Be³⁺ in a quarter ball with a harmonic potential and a Robin wall: Temple and Lehmann bounds

In atomic units, H = −½∇² − 4/r + 0.125r² acts in the 3D continuum region r < 3, 0 < φ < π/2, with ∂ψ/∂r = −½ψ at r = 3 and ψ = 0 on the flat part of the boundary. Enclose E, the lowest level with the angular factor sin²θ sin 2φ. Levels are counted within that sector.

Bounds, including intermediate ones, are rounded outwards (lower ones down, upper ones up). Gaps and percentages come from the printed numbers.

If E < ρ ≤ E₂, the second level, then (H − E)(H − ρ) ≥ 0. That gives Temple's E ≥ ⟨H⟩ − variance/(ρ − ⟨H⟩) whenever ⟨H⟩ < ρ. A polynomial with one node whose local energy Hψ/ψ is proved to exceed 1.07 shows that E₂ does too. Rounding down, take ρ = 1.

The angular factor is an eigenfunction of the angular Laplacian with eigenvalue −6. Put r = 3x and write the radial function as r² f(x). On 0 < x < 1,
  Hf = [−4x f″ − 24f′ − (96 − 81x³)f]/(72x).
The measure is x⁶ dx, and f needs f′(1) = −(7/2)f(1). The first three basis functions are
  f₁ = 9 − 7x,  Hf₁ = −(29/3)/x + 28/3 + (81/8)x² − (63/8)x³
  f₂ = 11x − 9x²,  Hf₂ = −(11/3)/x − 23/3 + 12x + (99/8)x³ − (81/8)x⁴
  f₃ = 13x² − 11x³,  Hf₃ = −91/9 − (8/3)x + (44/3)x² + (117/8)x⁴ − (99/8)x⁵
i, j | ⟨fᵢ, fⱼ⟩ | ⟨fᵢ, Hfⱼ⟩ | ⟨Hfᵢ, Hfⱼ⟩
1, 1 | 319/252 | −17/440 | 1502759/2471040
1, 2 | 403/360 | 2557/36960 | 23943481/34594560
2, 2 | 499/495 | 3863/21840 | 7176889/8648640
1, 3 | 1 | 42677/308880 | 513641/665280
2, 3 | 201/220 | 97439/393120 | ≈0.968188329
3, 3 | 719/858 | 7349/22680 | ≈1.17515815

Alone, f₁ has ⟨H⟩ = −1071/35090 ≈ −0.031 and variance 0.4795. Subtracting 0.4795/1.031 ≈ 0.465 gives E ≥ −0.496.
The 2×2 secular equation ε² − 1.31013ε − 0.506404 ≈ 0 has roots −0.31215 and 1.6223 (rounded up), so E ≤ −0.31215. Lehmann's vector, which maximizes the Temple bound, is near
  f = 3f₁ − 2f₂ = 27 − 43x + 18x²,
  Hf = −(65/3)/x + 130/3 − 24x + (243/8)x² − (387/8)x³ + (81/4)x⁴,
with ⟨H⟩ = −4461/18889 ≈ −0.236 and variance 0.1888. Subtracting 0.1888/1.236 ≈ 0.153 gives E ≥ −0.389.
The 3×3 secular equation ε³ − 5.67430ε² + 3.25303ε + 2.04827 ≈ 0 has roots −0.37218, 1.1163 and 4.9303 (rounded up), so E ≤ −0.37218. Lehmann's vector is near
  f = 5f₁ − 6f₂ + 2f₃ = 45 − 101x + 80x² − 22x³,
  Hf = −(79/3)/x + 652/9 − (232/3)x + (1919/24)x² − (909/8)x³ + 90x⁴ − (99/4)x⁵,
with ⟨H⟩ ≈ −0.2908 and variance 0.1231. Subtracting 0.1231/1.291 ≈ 0.0954 gives E ≥ −0.3862.

More polynomials close the gap, which is given relative to Δ = E₂ − E ≈ 1.45:
functions | Ritz upper | Temple with Ritz's vector | Lehmann lower | gap/Δ | seconds
1 | −0.03 | −0.50 | −0.50 | 0.32 | 0.002
2 | −0.312 | −0.501 | −0.389 | 0.053 | 0.002
3 | −0.372 | −0.413 | −0.386 | 0.0097 | 0.005
4 | −0.3782 | −0.3808 | −0.3802 | 0.0014 | 0.005
6 | −0.3784257 | −0.3784272 | −0.3784270 | 9.0e-7 | 0.007
8 | −0.3784258069 | −0.3784258127 | −0.3784258113 | 3.0e-9 | 0.01

At ρ = 1, raising the lower bound from −0.386 to −0.3784258113 closes 54% of the 3-function gap.

Local-energy bounds on the same level with ∂ψ/∂r = −σψ at r = 3:
σ | lower | upper
0 | −0.4892 | −0.4891
0.3 | −0.4147 | −0.4146
3 | −0.2198 | −0.2197
∞ (ψ = 0) | −0.1280 | −0.1279